Testing a bound from the variance for a particle on the 3-sphere

(a) A particle on the unit 3-sphere has H = −∇² + V with V = −(1/2) cos²θ (ħ²/2m = 1), where θ is the angle from a pole. E₀ is its lowest energy. The ground state has no node, so work among functions of θ alone. Here ∇²ψ = ψ″ + 2ψ′ cot θ, with weight sin²θ. With c = cos θ ∈ [−1, 1], V = −c²/2. The state ψ = 1 + c² has mean energy η and variance σ². Let C = η − σ²/8, which is Temple's formula with the free problem's first spacing among states even in c. Prove or refute the claim E₀ ≥ C.
(b) As in (a), with V = −9 cos²θ (which becomes −9c²).

Bounds are rounded outwards (lower ones down, upper ones up), energy variances are rounded up, and in the proof C is rounded towards E₀. Gaps and percentages come from the rounded numbers as printed.

(a) For ψ = 1 + c², Hψ = −c⁴/2 + 15c²/2 − 2. Averaging over the normalized measure, ⟨cⁿ⁺²⟩/⟨cⁿ⟩ = (n + 1)/(n + 4) and odd moments vanish, so ⟨c²⟩ = 1/4, ⟨c⁴⟩ = 1/8, ⟨c⁶⟩ = 5/64 and ⟨c⁸⟩ = 7/128. Then
  ‖ψ‖² = ⟨c⁴ + 2c² + 1⟩ = 1/8 + 1/2 + 1 = 13/8
  (ψ, Hψ) = ⟨−c⁶/2 + 7c⁴ + 11c²/2 − 2⟩ = −5/128 + 7/8 + 11/8 − 2 = 27/128
  ‖Hψ‖² = ⟨c⁸/4 − 15c⁶/2 + 233c⁴/4 − 30c² + 4⟩ = 7/512 − 75/128 + 233/32 − 15/2 + 4 = 1643/512
so η = (27/128)/(13/8) = 27/208 and σ² = (1643/512)/(13/8) − (27/208)² < 1.96. Exactly, σ² = 84707/43264, so C = 27/208 − (84707/43264)/8 > −0.11494. Temple's inequality would need a proof that the rest of the spectrum among states even in c lies above 27/208 + 8 = 1691/208.

Take ψ = 1 + c²/10, so that ψ′ = −(c/5) sin θ. Averaging over the normalized measure, ⟨cⁿ⁺²⟩/⟨cⁿ⟩ = (n + 1)/(n + 4) and odd moments vanish, so ⟨c²⟩ = 1/4, ⟨c⁴⟩ = 1/8 and ⟨c⁶⟩ = 5/64. Then
  norm = ⟨c⁴/100 + c²/5 + 1⟩ = 1/800 + 1/20 + 1 = 841/800
  kinetic = ⟨−c⁴/25 + c²/25⟩ = −1/200 + 1/100 = 1/200
  potential = ⟨−c⁶/200 − c⁴/10 − c²/2⟩ = −1/2560 − 1/80 − 1/8 = −353/2560
and E₀ ≤ (1/200 − 353/2560)/(841/800) = −1701/13456 < −0.12641. That is less than C, so the claim is false.

A valid lower bound. For real W(θ), integrating ‖ψ′ + Wψ‖² by parts gives H = A†A + U, with A = d/dθ + W and U = V + div W − W², where div W = W′ + 2W cot θ. As A†A ≥ 0, E₀ ≥ inf U, and a number lies under U if the difference can be written with no negative term. With W = ac sin θ, U = a²c⁴ + (−a² + 4a − 1/2)c² − a, and inf U is largest near a = 0.127. For W = (c/8) sin θ,
  div W = c²/2 − 1/8 and W² = c²/64 − c⁴/64
  U = c⁴/64 − c²/64 − 1/8
  U + 33/256 = c⁴/64 − c²/64 + 1/256 = (1/64)(c² − 1/2)² ≥ 0
so E₀ ≥ −33/256 > −0.12891.

So −0.12891 ≤ E₀ ≤ −0.12641, a gap of 0.67% of the zero-point energy (0.373). Numerically (uncertified) E₀ ≈ −0.126984. On the same scale the lower bound misses it by 0.52%, and the upper by 0.15%. C ≈ −0.114931 lies above the numerical E₀ by 3.2% of that scale. The next level among states even in c is near 7.75, against η ≈ 0.130.

(b) For ψ = 1 + c², (H + 3)ψ = −9c⁴ + 2c² + 1. Averaging over the normalized measure, ⟨cⁿ⁺²⟩/⟨cⁿ⟩ = (n + 1)/(n + 4) and odd moments vanish, so ⟨c²⟩ = 1/4, ⟨c⁴⟩ = 1/8, ⟨c⁶⟩ = 5/64 and ⟨c⁸⟩ = 7/128. Then
  ‖ψ‖² = ⟨c⁴ + 2c² + 1⟩ = 1/8 + 1/2 + 1 = 13/8
  (ψ, (H + 3)ψ) = ⟨−9c⁶ − 7c⁴ + 3c² + 1⟩ = −45/64 − 7/8 + 3/4 + 1 = 11/64
  ‖(H + 3)ψ‖² = ⟨81c⁸ − 36c⁶ − 14c⁴ + 4c² + 1⟩ = 567/128 − 45/16 − 7/4 + 1 + 1 = 239/128
so η = −3 + (11/64)/(13/8) = −301/104 and σ² = (239/128)/(13/8) − (11/104)² < 1.14. Exactly, σ² = 12307/10816, so C = −301/104 − (12307/10816)/8 > −3.0365. Temple's inequality would need a proof that the rest of the spectrum among states even in c lies above −301/104 + 8 = 531/104.

Take ψ = 1 + 3c²/2 + c⁴, so that ψ′ = (−4c³ − 3c) sin θ. Averaging over the normalized measure, ⟨cⁿ⁺²⟩/⟨cⁿ⟩ = (n + 1)/(n + 4) and odd moments vanish, so ⟨c²⟩ = 1/4, ⟨c⁴⟩ = 1/8, ⟨c⁶⟩ = 5/64, ⟨c⁸⟩ = 7/128 and ⟨c¹⁰⟩ = 21/512. Then
  norm = ⟨c⁸ + 3c⁶ + 17c⁴/4 + 3c² + 1⟩ = 7/128 + 15/64 + 17/32 + 3/4 + 1 = 329/128
  kinetic = ⟨−16c⁸ − 8c⁶ + 15c⁴ + 9c²⟩ = −7/8 − 5/8 + 15/8 + 9/4 = 21/8
  potential = ⟨−9c¹⁰ − 27c⁸ − 153c⁶/4 − 27c⁴ − 9c²⟩ = −189/512 − 189/128 − 765/256 − 27/8 − 9/4 = −5355/512
and E₀ ≤ (21/8 − 5355/512)/(329/128) = −573/188 < −3.0478. That is less than C, so the claim is false.

A valid lower bound. With W = (bc³ + ac) sin θ, U = b²c⁸ + (2ab − b²)c⁶ + (a² − 2ab + 6b)c⁴ + (−a² + 4a − 3b − 9)c² − a, and inf U is largest near a = 2.71 and b = −0.772. For W = (11c/4 − 4c³/5) sin θ,
  div W = −24c⁴/5 + 67c²/5 − 11/4 and W² = −16c⁸/25 + 126c⁶/25 − 957c⁴/80 + 121c²/16
  U = 16c⁸/25 − 126c⁶/25 + 573c⁴/80 − 253c²/80 − 11/4
  U + 16/5 = (c² − 1/3)²[(1 − c²)(298/75 − 16c²/25) + 17/400] + 59c²/2160 + 41/10800 ≥ 0
so E₀ ≥ −16/5 = −3.2.

So −3.2000 ≤ E₀ ≤ −3.0478, a gap of 2.6% of the zero-point energy (5.95). Numerically (uncertified) E₀ ≈ −3.05042. On the same scale the lower bound misses it by 2.5%, and the upper by 0.044%. C ≈ −3.03646 lies above the numerical E₀ by 0.23% of that scale. The next level among states even in c is near 3.98, against η ≈ −2.89.